Effective mass along ∇y from the ground state's density, in a rectangular lattice with plane group p2gg

In the infinite continuum, H = −∇² + (∇²√ρ)/√ρ has ground state √ρ, where

ρ = 1 − 0.6 C₁ − 0.2 C₂ + 0.4 C₃
C₁ = cos x cos y
C₂ = cos 2x
C₃ = sin 2x sin y

The coordinates are the phases of the reciprocal basis vectors, in which ∇² = ∂x² + 1.5∂y². For small k along ∇y the lowest band is φ|k|². Bound φ = m/m*, which is also a mean-field condensate's superfluid fraction at this density.

Bounds are rounded outwards (lower ones down, upper ones up). Percentages come from the printed numbers.

For periodic u, the state √ρ exp(iκ(y + u)) has energy κ²J, where J = ⟨ρ|∇(y + u)|²⟩ is a mean over the cell. The best u is exact to order κ², so φ = min J/1.5. Subdividing the cell proves 0.19 ≤ ρ ≤ 1.59, so φ ≥ 0.19. By Cauchy–Schwarz, any conserved current also gives a lower bound. A uniform one gives φ ≥ 1/⟨1/ρ⟩ ≥ 0.76, and straight streamlines (Leggett) the mean of each line's harmonic mean, φ ≥ 0.83. At fixed y, ρ averages to 1, so no u(y) improves on φ ≤ 1.

Any u has a residual r = ∇·ρ∇(y + u), and correcting it would lower J by exactly ⟨r (−∇·ρ∇)⁻¹ r⟩. Replacing ρ there by its extremes puts the minimum between J − R/0.19 and J − R/1.59, where R = ⟨r (−∇²)⁻¹ r⟩. These eleven waves are needed, with −∇²f = tf:

wave | t | mean square
f₁ = cos x sin y | 2.5 | 1/4
f₂ = sin 2x cos y | 5.5 | 1/4
f₃ = sin x | 1 | 1/2
f₄ = sin 2y | 6 | 1/2
f₅ = sin x cos 2y | 7 | 1/4
f₆ = sin 3x | 9 | 1/2
f₇ = cos 2x sin 2y | 10 | 1/4
f₈ = cos 3x sin y | 10.5 | 1/4
f₉ = sin 3x cos 2y | 15 | 1/4
f₁₀ = sin 4x cos y | 17.5 | 1/4
f₁₁ = cos 4x sin 2y | 22 | 1/4

∇y·∇C₁ = −1.5 f₁, ∇y·∇C₂ = 0 and ∇y·∇C₃ = 1.5 f₂. So u = 0 has r = 0.9 f₁ + 0.6 f₂ and R = 0.9²×(1/4)/2.5 + 0.6²×(1/4)/5.5 ≈ 0.09736, giving 0.658 ≤ φ ≤ 0.960, which gains nothing from below. Next vary u in f₁ and f₂.

−∇·(C₁∇f₁) = (3/4) f₄ + (5/4) f₇
−∇·(C₂∇f₁) = (1/4) f₁ + (9/4) f₈
−∇·(C₃∇f₁) = −(1/4) f₃ − (1/2) f₅ + (3/4) f₆ − (3/2) f₉
−∇·(C₁∇f₂) = (1/2) f₃ + (5/4) f₅ + (3/2) f₆ + (9/4) f₉
−∇·(C₂∇f₂) = (19/4) f₁₀
−∇·(C₃∇f₂) = (3/4) f₄ − (11/4) f₁₁

With coefficients c₁ and c₂, J = 1.5 − 0.45 c₁ − 0.3 c₂ + 0.6125 c₁² + 1.375 c₂². Near its minimum, u = 0.37 f₁ + 0.11 f₂ has J ≈ 1.4010 and
r = −0.0065 f₁ − 0.005 f₂ + 0.07 f₃ + 0.1335 f₄ + 0.1565 f₅ − 0.012 f₆ + 0.2775 f₇ + 0.1665 f₈ + 0.3705 f₉ + 0.1045 f₁₀ + 0.121 f₁₁.
Then R ≈ 0.01002 (its largest parts being 24% from f₃, 23% from f₉ and 19% from f₇), so 0.898 ≤ φ ≤ 0.930. The best u has the symmetry of ∇y·∇ρ, and all such waves up to a cutoff give:

symmetrized waves in u | J/1.5 ≤ | φ ≥ | φ ≤ | width/(1 − φ) | time
3 with t ≤ 5.5 | 0.933 | 0.902 | 0.929 | 35% | 0.9 ms
7 with t ≤ 10 | 0.929 | 0.909 | 0.927 | 23% | 1 ms
17 with t ≤ 25 | 0.9243 | 0.9215 | 0.9240 | 3.3% | 0.9 ms
38 with t ≤ 58 | 0.92347 | 0.92318 | 0.92344 | 0.34% | 1 ms
84 with t ≤ 130.5 | 0.9233755 | 0.9233664 | 0.9233744 | 0.010% | 2 ms
185 with t ≤ 290.5 | 0.92337235 | 0.92337226 | 0.92337234 | 0.00010% | 3 ms

So 1.08298673 ≤ m*/m ≤ 1.08298684. Second order in ρ − 1 gives 1 − 0.09736/1.5, which is provably too high, by about 15% of 1 − φ. Along ∇x, φ lies in [0.8949, 0.8950], so that direction is heavier.

Changing the modulation gives:

ρ | second order | certified φ
1 − 0.3 C₁ − 0.1 C₂ + 0.2 C₃ | 0.9838 | [0.9831, 0.9832]
1 + 0.3 C₁ + 0.1 C₂ − 0.2 C₃ | 0.9838 | [0.9835, 0.9836]
1 − 0.2 C₂ + 0.4 C₃ | 0.9891 | [0.9888, 0.9889]
1 − 0.6 C₁ + 0.4 C₃ | 0.9351 | [0.9278, 0.9279]
1 − 0.6 C₁ − 0.2 C₂ | 0.9460 | [0.9401, 0.9402]